Metropolis dynamics of the antiferromagnetic Ising chain in a field

Each site of an infinite chain has a spin + or −. A configuration's weight has a factor 1/4 for each pair of equal neighbours and 3 for each + spin. Each site flips at the rate min(1, new weight/old weight). Bound the generator's gap Δ in equilibrium.

All bounds are rounded outwards (lower ones down, upper ones up), and the certificate's g − Σa is rounded down. The percentage width comes from the printed bounds, as does the percentage after “at least”, which is rounded down.

Minus the generator is H = Σhᵢ, where hᵢ flips site i (the dot), and is a projector times the sum g of its two rates:
context | + → − | − → + | g
+·+ | 1 | 3/16 | 19/16
+·− −·+ | 1/3 | 1 | 4/3
−·− | 1/48 | 1 | 49/48

Path coupling gives Δ ≥ κ if a one-site difference between two copies always heals faster, by κ, than it spreads. It spreads to a neighbour at the difference of that neighbour's two flip rates. The worst contexts, one for each net rate:
context | healing rate | spreading rates at offsets −1,1 | net
++·−− | 4/3 | 2/3, 0 | 2/3
−+·+− | 19/16 | 5/16, 5/16 | 9/16
++·+− | 19/16 | 2/3, 5/16 | 5/24
++·++ | 19/16 | 2/3, 2/3 | −7/48
+−·−+ | 49/48 | 13/16, 13/16 | −29/48
So it fails.

On 2 free sites (in parentheses) between fixed ones, the nonzero blocks of H are
+(++,+−,−+,−−)+: [[96,−48,−48,0], [−9,25,0,−16], [−9,0,25,−16], [0,−48,−48,96]]/48, eigenvalues 0, 25/48, 2, 121/48
+(++,+−,−+,−−)− (and 1 more with this spectrum): [[64,−16,−48,0], [−48,64,0,−16], [−9,0,10,−1], [0,−48,−48,96]]/48, characteristic polynomial x(216x³ − 1053x² + 1557x − 671), eigenvalues 0, 0.763, 1.66, 2.45
−(++,+−,−+,−−)−: [[32,−16,−16,0], [−48,49,0,−1], [−48,0,49,−1], [0,−48,−48,96]]/48, characteristic polynomial x(48x − 49)(144x² − 531x + 482), eigenvalues 0, 49/48, (177 − √481)/96, (177 + √481)/96

On 3 free sites, the nonzero blocks of H are
+(+++,++−,+−+,+−−,−++,−+−,−−+,−−−)+: [[144,−48,−48,0,−48,0,0,0], [−9,73,0,−16,0,−48,0,0], [−9,0,41,−16,0,0,−16,0], [0,−48,−48,112,0,0,0,−16], [−9,0,0,0,73,−48,−16,0], [0,−9,0,0,−9,19,0,−1], [0,0,−48,0,−48,0,112,−16], [0,0,0,−48,0,−48,−48,144]]/48, eigenvalues 0, 0.404, 1.22, 1.53, 2.16, …
+(+++,++−,+−+,+−−,−++,−+−,−−+,−−−)− (and 1 more with this spectrum): [[112,−16,−48,0,−48,0,0,0], [−48,112,0,−16,0,−48,0,0], [−9,0,26,−1,0,0,−16,0], [0,−48,−48,112,0,0,0,−16], [−9,0,0,0,41,−16,−16,0], [0,−9,0,0,−48,58,0,−1], [0,0,−48,0,−48,0,97,−1], [0,0,0,−48,0,−48,−48,144]]/48, eigenvalues 0, 0.459, 1.29, 1.73, 2.07, …
−(+++,++−,+−+,+−−,−++,−+−,−−+,−−−)−: [[80,−16,−48,0,−16,0,0,0], [−48,80,0,−16,0,−16,0,0], [−9,0,11,−1,0,0,−1,0], [0,−48,−48,97,0,0,0,−1], [−48,0,0,0,80,−16,−16,0], [0,−48,0,0,−48,97,0,−1], [0,0,−48,0,−48,0,97,−1], [0,0,0,−48,0,−48,−48,144]]/48, eigenvalues 0, 0.612, 1.24, 1.82, 2.04, …

A short certificate, checked exactly, is M = {h₁,h₂} + ΣᵢΣ_P aᵢ(P) g(P) Pᵢ ≥ 0, where h = Σg(P) P, with one projector P for each context:
context | g | a₁, a₂ | g − Σa
+·+ | 19/16 | 0.55, 0.53 | 0.1075
+·− | 4/3 | 0.9, 0.33 | 0.103
−·+ | 4/3 | 0.35, 0.88 | 0.103
−·− | 49/48 | 0.45, 0.47 | 0.100
The anticommutators have total weight 1 at distance 1, as in H², and farther terms commute and have products ≥ 0. So the translates of M add up to at most H² − 0.100H, and Δ ≥ 0.100.

The transfer matrix on +, − is [[3,4], [12,1]]/4. From (4x + 5)(4x − 9) = 0 its top eigenvalue is 9/4, with left vector (2, 1) and right (2, 3). So P(++) = 4/21, P(+−) = 8/21, P(−+) = 8/21, P(−−) = 1/21.

Upper bounds. A test function Σₓe^(ikx)uₓ gives Δ ≤ f/S, its Dirichlet form over its variance, per site. Below, [w] is 1 where the string w occurs and 0 elsewhere. For u = spin at k = π, f sums probability × rate × |change|² over one direction of each move that contributes: +(−→+)+ 64/189 × 3/16 × 4; +(−→+)− 8/189 × 1 × 4; −(−→+) 1/21 × 1 × 4. S is the Fourier sum of the covariances at all distances, and both come from unrounded values. The best few distinct bounds from each length of string, with k the best multiple of π/2 or π/3 for each u:
u | mean | covariance at distance 0, 1, … | k | S | f | Δ ≤
spin | 1/7 | 48/49, −80/147, 400/1323 | π | 24/7 | 116/189 | 29/162
[++] | 4/21 | 68/441, 4/147, −20/1323 | 2π/3 | 608/3843 | 4/27 | 427/456
[+−] | 8/21 | 104/441, −64/441, 320/3969 | π | 8/9 | 5/21 | 15/56
[+−+] | 64/189 | 0.224, −0.115, 0.0860 | π | 4288/5103 | 0.157 | 0.187
[−+−] | 16/63 | 752/3969, −256/3969, 0.0860 | π | 400/567 | 115/567 | 23/80
[+−+−] | 128/567 | 0.175, −0.0510, 0.0828, −0.0510 | π | 0.6717 | 0.2234 | 0.333
Optimizing u on 2, 3, 4, 7, 9 sites (2, 4, 8, 64, 256 parameters, 0.6 s) gives Δ ≤ 29/162, 0.175670, 0.175648, 0.175644, 0.175644 at k = π.

Lower bounds. Let εₘ be the least nonzero level of m consecutive terms with the worst fixed boundary. Terms more than 1 apart commute, so their products are ≥ 0, and ‖h‖ ≤ 4/3. Squaring the block and adding its translates, as Knabe did, then gives Δ ≥ (mεₘ − 4/3)/(m − 1). Gosset and Mozgunov's weights j(m + 1 − j) on the terms give (75/77)(ε₈ − 4/45) at m = 8. More flexibly, a semidefinite program makes Σᵢⱼhᵢhⱼ/(m − |i − j|) − γΣhᵢ/m + Y⊗1 − 1⊗Y ≥ 0 on the block, where Y acts on the excited states of m − 1 terms, within each class of strings that they connect. Over all translates Y cancels and only distant products are missing, so H² ≥ γH and Δ ≥ γ.
m | largest matrix | εₘ ≥ | that boundary | Knabe | Gosset–Mozgunov | unknowns in Y | γ | seconds
2 | 4 | 25/48 | +…+ | none | none | 4 | 0.117 | 0.02
3 | 8 | 0.4041 | +…+ | none | 0.00569 | 24 | 0.1663 | 0.02
4 | 16 | 0.3269 | +…+ | none | 0.0717 | 112 | 0.17501 | 0.05
5 | 32 | 0.2876 | +…+ | 0.0261 | 0.106 | 480 | 0.17532 | 0.2
6 | 64 | 0.2592 | +…+ | 0.0443 | 0.120 | 1984 | 0.17549 | 2
7 | 128 | 0.2416 | +…+ | 0.0596 | 0.130 | 8064 | 0.175582 | 82
8 | 256 | 0.2284 | +…+ | 0.0705 | 0.135 | – | not run | 0.1

What mattered at m = 6. Each version of that inequality is limited by a worst block state (uncertified), whose products at distance 0, 1, … add up to about the best γ, in units of its energy. With Y = 0 it has 8, 17, 25, 25, 17, 8% of its energy on successive terms, whereas Y forces equal shares.
version | % of its energy in the leading contexts | products by distance | γ
Y = 0 | +·+: 36, +·−: 30, −·+: 30, −·−: 4 | 1.2668, −1.2236, 0.0187, 0.0001, ≈0, ≈0 | 0.0619
no products beyond distance 1 | +·+: 34, +·−: 30, −·+: 30, −·−: 6 | 1.264, −1.115 | 0.149
full | +·+: 36.0, +·−: 29.5, −·+: 29.5, −·−: 5.0 | 1.265, −1.105, 0.015, 0.0001, ≈0, ≈0 | 0.17549

So 0.175582 ≤ Δ ≤ 0.175644, a width of 0.035% of the upper bound. The level ε₈ exceeds Δ by at least 30%.